Ternary alloy on the bcc lattice: how to share the energy among clusters

The infinite bcc lattice consists of the integer points (x, y, z) with all three coordinates even or all odd, with metric R² = x² + y² + z². Each site holds an atom X, Y or Z. An X or Y has the energy −μ, and a pair of them has V, labelled by its symmetry class and species. Z has no energy.

class | R² | example | pairs per site
1 | 3 | (0,0,0) to (1,1,1) | 4
3 | 8 | (0,0,0) to (2,2,0) | 6

Bound the ground-state energy per site, E₀, for (V₁_XX, V₁_YY, V₁_XY, V₃_XX, V₃_YY, V₃_XY, μ_X, μ_Y) = (6, 3, 3, 3, 2, 1, 25, 22), (−5, 2, 1, 4, 2, 1, 2, 11) and (2, −1, −2, −1, 2, −1, 2, 7).

With θ and P the fractions of sites and of ordered pairs that hold those species, the energy per site is E = 4V₁_XX P₁_XX + 4V₁_YY P₁_YY + 8V₁_XY P₁_XY + 6V₃_XX P₃_XX + 6V₃_YY P₃_YY + 12V₃_XY P₃_XY − μ_X θ_X − μ_Y θ_Y. If a cluster's energy ε averages to E over its symmetry images, then E₀ ≥ min ε. Equal shares divide each coefficient by the number of such terms in the cluster. Optimized shares, from a linear program, move weight between terms that are congruent under the lattice's symmetries. Consistent marginals also allow differences of congruent products that are not in H, which average to zero too. Every bound is checked exactly on all states. The clusters need not be nested, and a site's letter also stands for its value.

sites | cluster | terms in θ_X, θ_Y, P₁_XX, P₁_YY, P₁_XY, P₃_XX, P₃_YY, P₃_XY | states up to symmetry
5 | a (0,0,0), b (2,2,0), c (1,1,1), d (2,0,2), e (0,2,2) | 5, 5, 4, 4, 8, 6, 6, 12 | 45
6 | a (1,1,−1), b (2,0,0), c (0,2,0), d (1,−1,1), e (−1,1,1), f (0,0,2) | 6, 6, 6, 6, 12, 6, 6, 12 | 92
7 | a (0,0,0), b (0,2,0), c (2,2,0), d (1,1,1), e (0,0,2), f (2,0,2), g (2,2,2) | 7, 7, 6, 6, 12, 6, 6, 12 | 276
9 | a (0,0,0), b (2,0,0), c (0,2,0), d (2,2,0), e (1,1,1), f (0,0,2), g (2,0,2), k (0,2,2), l (2,2,2) | 9, 9, 8, 8, 16, 12, 12, 24 | 801

For (6, 3, 3, 3, 2, 1, 25, 22), take species Y where 3x − z ≡ 0 mod 8; species X for 2; otherwise species Z (4-site cell). Its moments (θ_X, θ_Y, P₁_XX, P₁_YY, P₁_XY, P₃_XX, P₃_YY, P₃_XY) are (1/4, 1/4, 0, 0, 1/16, 1/24, 1/24, 1/12), so E₀ ≤ −8. The table gives a lowest state of each cluster under equal shares, and its lower bounds. Gaps, in brackets, are relative to the ordering energy (a uniformly random configuration’s energy minus this one’s), −13/3 + 8 = 11/3. Consistent marginals gain nothing over optimized shares on these clusters. An entry “same” repeats the bound to its left.

sites | lowest state | equal | optimized
5 | ZXZYY | −49/5 (49%) | −8
6 | ZXYYXZ | −29/3 (45%) | same
7 | XXYZYYY | −82/7 (101%) | −35/4 (20%)
9 | XXXXZYYYY | −107/9 (106%) | −8

So E₀ = −8. On 5 sites equal shares pick ZXZYY, which, averaged over the cluster's symmetries, gives ⟨cʸ⟩ = 0 but ⟨aʸ⟩ = 1/2 (aˣ is 1 if a holds X, and otherwise 0), although these are congruent.

For (−5, 2, 1, 4, 2, 1, 2, 11), take species Y where 7x − z ≡ 0, 4 mod 24; species X for 2, 8, 14, 20; otherwise species Z (12-site cell). Its moments are (1/3, 1/6, 1/6, 0, 1/24, 1/18, 0, 5/72), so E₀ ≤ −10/3. Gaps, in brackets, are relative to the ordering energy, 5/9 + 10/3 = 35/9. Consistent marginals gain nothing over optimized shares on these clusters.

sites | lowest state | equal | optimized
5 | ZZXXX | −36/5 (99%) | −10/3
6 | ZZXYXZ | −29/6 (39%) | same
7 | ZZZXZXX | −158/21 (108%) | −27/7 (13%)
9 | ZZZZXXXXX | −64/9 (97%) | −10/3

So E₀ = −10/3. On 5 sites equal shares pick ZZXXX, which gives ⟨cˣ⟩ = 1 but ⟨aˣ⟩ = 1/2.

For (2, −1, −2, −1, 2, −1, 2, 7), take species Y where 3x − z ≡ 0, 2 mod 8; otherwise species X (4-site cell). Its moments are (1/2, 1/2, 1/8, 1/8, 3/8, 1/4, 1/4, 1/4), so E₀ ≤ −23/2. Gaps, in brackets, are relative to the ordering energy, −5 + 23/2 = 13/2. Consistent marginals gain nothing over optimized shares on these clusters.

sites | lowest state | equal | optimized
5 | XXYXX | −17 (85%) | −23/2
6 | XXYYXX | −37/3 (13%) | same
7 | XXXYXYY | −353/21 (82%) | −73/6 (10%)
9 | XXXXYXXYY | −50/3 (79%) | −23/2

So E₀ = −23/2. On 5 sites equal shares pick XXYXX, which gives ⟨aˣcʸ⟩ = 1 but ⟨aʸcˣ⟩ = 0.

The linear programs for the two largest clusters took 0.09 s on 7 sites and 0.2 s on 9 sites.